Ground-state bootstrap of a ring of quartic oscillators

On the whole of ℝ⁴, with ħ = 1, H = ½(p_x² + p_y² + p_z² + p_w²) + V and
  V = (x² + y² + z² + w²) + 0.25(x⁴ + y⁴ + z⁴ + w⁴) + 0.5(xw + xy + yz + zw) − 0.1x.
Bound the ground energy E₀ on both sides.

Bounds, including derived ones, are rounded outwards (lower ones down, upper ones up). Widths, growth factors and percentages come from the printed numbers, and keep two significant digits.

Expanded, V = 0.25x⁴ + 0.25y⁴ + 0.25z⁴ + 0.25w⁴ + x² + 0.5xy + 0.5xw + y² + 0.5yz + z² + 0.5zw + w² − 0.1x. The ground state is invariant under (y, w) → (w, y). The partial derivatives of V are
  V_x = x³ + 2x + 0.5y + 0.5w − 0.1
  V_y = y³ + 0.5x + 2y + 0.5z
  V_z = z³ + 0.5y + 2z + 0.5w
  V_w = w³ + 0.5x + 0.5z + 2w
Stationarity, ⟨[H, O]⟩ = 0, gives
  O = xp_x: ⟨p_x²⟩ = ⟨x⁴⟩ + 2⟨x²⟩ + 0.5⟨xy⟩ + 0.5⟨xw⟩ − 0.1⟨x⟩
  O = yp_y: ⟨p_y²⟩ = ⟨y⁴⟩ + 0.5⟨xy⟩ + 2⟨y²⟩ + 0.5⟨yz⟩
  O = zp_z: ⟨p_z²⟩ = ⟨z⁴⟩ + 0.5⟨yz⟩ + 2⟨z²⟩ + 0.5⟨zw⟩
  O = p_x: ⟨x³⟩ + 2⟨x⟩ + 0.5⟨y⟩ + 0.5⟨w⟩ − 0.1 = 0
  O = p_y: ⟨y³⟩ + 0.5⟨x⟩ + 2⟨y⟩ + 0.5⟨z⟩ = 0
  O = xp_y − yp_x: −⟨x³y⟩ + ⟨xy³⟩ + 0.5⟨x²⟩ + 0.5⟨xz⟩ − 0.5⟨y²⟩ − 0.5⟨yw⟩ + 0.1⟨y⟩ = 0
So E₀ = ⟨ε⟩, with ε = 0.75x⁴ + 0.75y⁴ + 0.75z⁴ + 0.75w⁴ + 2x² + xy + xw + 2y² + yz + 2z² + zw + 2w² − 0.15x.

Every state has ⟨O†O⟩ ≥ 0, and the ground state also has ⟨O†[H, O]⟩ ≥ 0, as O cannot lower its energy. For O = ∂_x + W, with a polynomial W, these are ⟨P⟩ ≥ 0 and ⟨N⟩ ≥ 0, where
  P = xV_x + W² − W_x, N = ½V_xx − 2WV_x + 0.5|∇W|², and likewise in the other variables.

From below:
  O = ∂_x − 0.06 + 1.5x + 0.17y − 0.02z + 0.17w + 0.02x²: P₁ = 1.0004x⁴ + 0.06x³ + 0.0068x²y − 0.0008x²z + 0.0068x²w + 4.2476x² + 1.01xy − 0.06xz + 1.01xw + 0.0289y² − 0.0068yz + 0.0578yw + 0.0004z² − 0.0068zw + 0.0289w² − 0.32x − 0.0204y + 0.0024z − 0.0204w − 1.4964
  O = ∂_y + 0.01 + 0.17x + 1.5y + 0.17z − 0.02w: P₂ = y⁴ + 0.0289x² + 1.01xy + 0.0578xz − 0.0068xw + 4.25y² + 1.01yz − 0.06yw + 0.0289z² − 0.0068zw + 0.0004w² + 0.0034x + 0.03y + 0.0034z − 0.0004w − 1.4999
  O = ∂_z − 0.02x + 0.17y + 1.5z + 0.17w: P₃ = z⁴ + 0.0004x² − 0.0068xy − 0.06xz − 0.0068xw + 0.0289y² + 1.01yz + 0.0578yw + 4.25z² + 1.01zw + 0.0289w² − 1.5
  O = ∂_w + 0.01 + 0.17x − 0.02y + 0.17z + 1.5w: P₄ = w⁴ + 0.0289x² − 0.0068xy + 0.0578xz + 1.01xw + 0.0004y² − 0.0068yz − 0.06yw + 0.0289z² + 1.01zw + 4.25w² + 0.0034x − 0.0004y + 0.0034z + 0.03w − 1.4999
  ε − 0.5P₁ − 0.5P₂ − 0.5P₃ − 0.5P₄ = 0.2498x⁴ + 0.25y⁴ + 0.25z⁴ + 0.25w⁴ − 0.03x³ − 0.0034x²y + 0.0004x²z − 0.0034x²w − 0.1529x² − 0.0032xy + 0.0022xz − 0.0032xw − 0.1541y² − 0.0032yz + 0.0022yw − 0.1541z² − 0.0032zw − 0.1541w² + 0.0066x − 0.0046y − 0.0046z − 0.0046w + 2.9981
This is 2.88 plus a sum of squares, whose exact Gram matrix has size 9.
Hence E₀ ≥ 2.88.

From above:
  O = ∂_x + 1.8x − 0.03y + 0.01z − 0.03w: N₅ = −3.6x⁴ + 0.06x³y − 0.02x³z + 0.06x³w − 5.7x² − 1.68xy − 0.04xz − 1.68xw + 0.03y² − 0.01yz + 0.06yw − 0.01zw + 0.03w² + 0.36x − 0.006y + 0.002z − 0.006w + 2.62095
  O = ∂_y − 0.03x + 1.8y − 0.03z + 0.01w: N₆ = 0.06xy³ − 3.6y⁴ + 0.06y³z − 0.02y³w + 0.03x² − 1.68xy + 0.06xz − 0.01xw − 5.7y² − 1.68yz − 0.04yw + 0.03z² − 0.01zw + 2.62095
  O = ∂_z + 0.01x − 0.03y + 1.8z − 0.03w: N₇ = −0.02xz³ + 0.06yz³ − 3.6z⁴ + 0.06z³w − 0.01xy − 0.04xz − 0.01xw + 0.03y² − 1.68yz + 0.06yw − 5.7z² − 1.68zw + 0.03w² + 2.62095
  O = ∂_w − 0.03x + 0.01y − 0.03z + 1.8w: N₈ = 0.06xw³ − 0.02yw³ + 0.06zw³ − 3.6w⁴ + 0.03x² − 0.01xy + 0.06xz − 1.68xw − 0.01yz − 0.04yw + 0.03z² − 1.68zw − 5.7w² + 2.62095
  −ε − 0.3N₅ − 0.3N₆ − 0.3N₇ − 0.3N₈ = 0.33x⁴ − 0.018x³y + 0.006x³z − 0.018x³w − 0.018xy³ + 0.006xz³ − 0.018xw³ + 0.33y⁴ − 0.018y³z + 0.006y³w − 0.018yz³ + 0.006yw³ + 0.33z⁴ − 0.018z³w − 0.018zw³ + 0.33w⁴ − 0.308x² + 0.014xy − 0.012xz + 0.014xw − 0.308y² + 0.014yz − 0.012yw − 0.308z² + 0.014zw − 0.308w² + 0.042x + 0.0018y − 0.0006z + 0.0018w − 3.14514
This is −3.49 plus a sum of squares, whose exact Gram matrix has size 15.
Hence E₀ ≤ 3.49.

Give weight 1 to x, y, z and w and weight 2 to each momentum. Both conditions, for all O up to a total weight, and stationarity, for products of two such O, form a semidefinite program in the moments. Its least and greatest ⟨H⟩ bound E₀, and its duals are checked exactly. The width between the bounds is relative to the zero-point energy, E₀ − min V ≈ 3.10.

constraints | free moments | lower | upper | width | seconds
⟨V⟩ with position moments only | 45 | −0.0030 | none | — | 0.03
weight 2, without ⟨O†[H, O]⟩ ≥ 0 | 39 | 2.90 | none | — | 0.05
weight 2 (19 operators) | 63 | 2.90 | 3.39 | 0.16 | 0.1
weight 3 (55 operators) | 235 | 3.10099 | 3.1105 | 0.0031 | 4

Trial states give E₀ ≤ 3.129 (Hartree product) and E₀ ≤ 3.10146 (15 oscillator states a variable). The bootstrap's upper bound passes the first at weight 3.

With constraints left out at weight 3, each bound's distance from the opposite end of the best interval, [3.10099, 3.10146], grows by the factor in brackets:

restriction | lower | upper
no O above weight 2 mixes variables | 3.10065 (×1.7) | 3.112 (×1.2)
⟨O†[H, O]⟩ ≥ 0 only to weight 2, stationarity kept | 2.90 (×430) | 3.39 (×30)
no O of weight 3 acts on x | 3.052 (×110) | 3.177 (×8.0)
no O of weight 3 acts on y or w | 3.003 (×210) | 3.25 (×16)
no O of weight 3 acts on z | 3.052 (×110) | 3.177 (×8.0)

The same constraints bound other means. The further columns are uncertified.

mean of | certified at weight 3 | a loose optimum at weight 2, without ⟨O†[H, O]⟩ ≥ 0 | Hartree product state
x | [0.0361, 0.0390] | 0.035 | 0.038
y | [−0.0085, −0.0055] | −0.0062 | −0.0071
z | [0.0010, 0.0039] | 0.0020 | 0.0025
x² | [0.3019, 0.3047] | 0.34 | 0.30
y² | [0.3007, 0.3035] | 0.34 | 0.30
z² | [0.3006, 0.3035] | 0.34 | 0.30
xy | [−0.0290, −0.0272] | −0.040 | −0.00027
zw | [−0.0287, −0.0270] | −0.040 | 0 within 10⁻⁴
yw | [0.0065, 0.0084] | 0.013 | 0 within 10⁻⁴

The covariance of x and y is in [−0.0289, −0.0268], so they are anticorrelated. O = y − w has zero mean, ⟨O[H, O]⟩ ≤ 1.0001 and ⟨O²⟩ ≥ 0.5869, so E₁ − E₀ ≤ 1.705 (diagonalization gives 1.362). A Gaussian with variances 0.29, 0.29, 0.29 and 0.29, centred at (0.04, −0.01, 0, −0.01), gives E₀ ≤ 3.1347, above the best upper bound by 1.1% of the zero-point energy.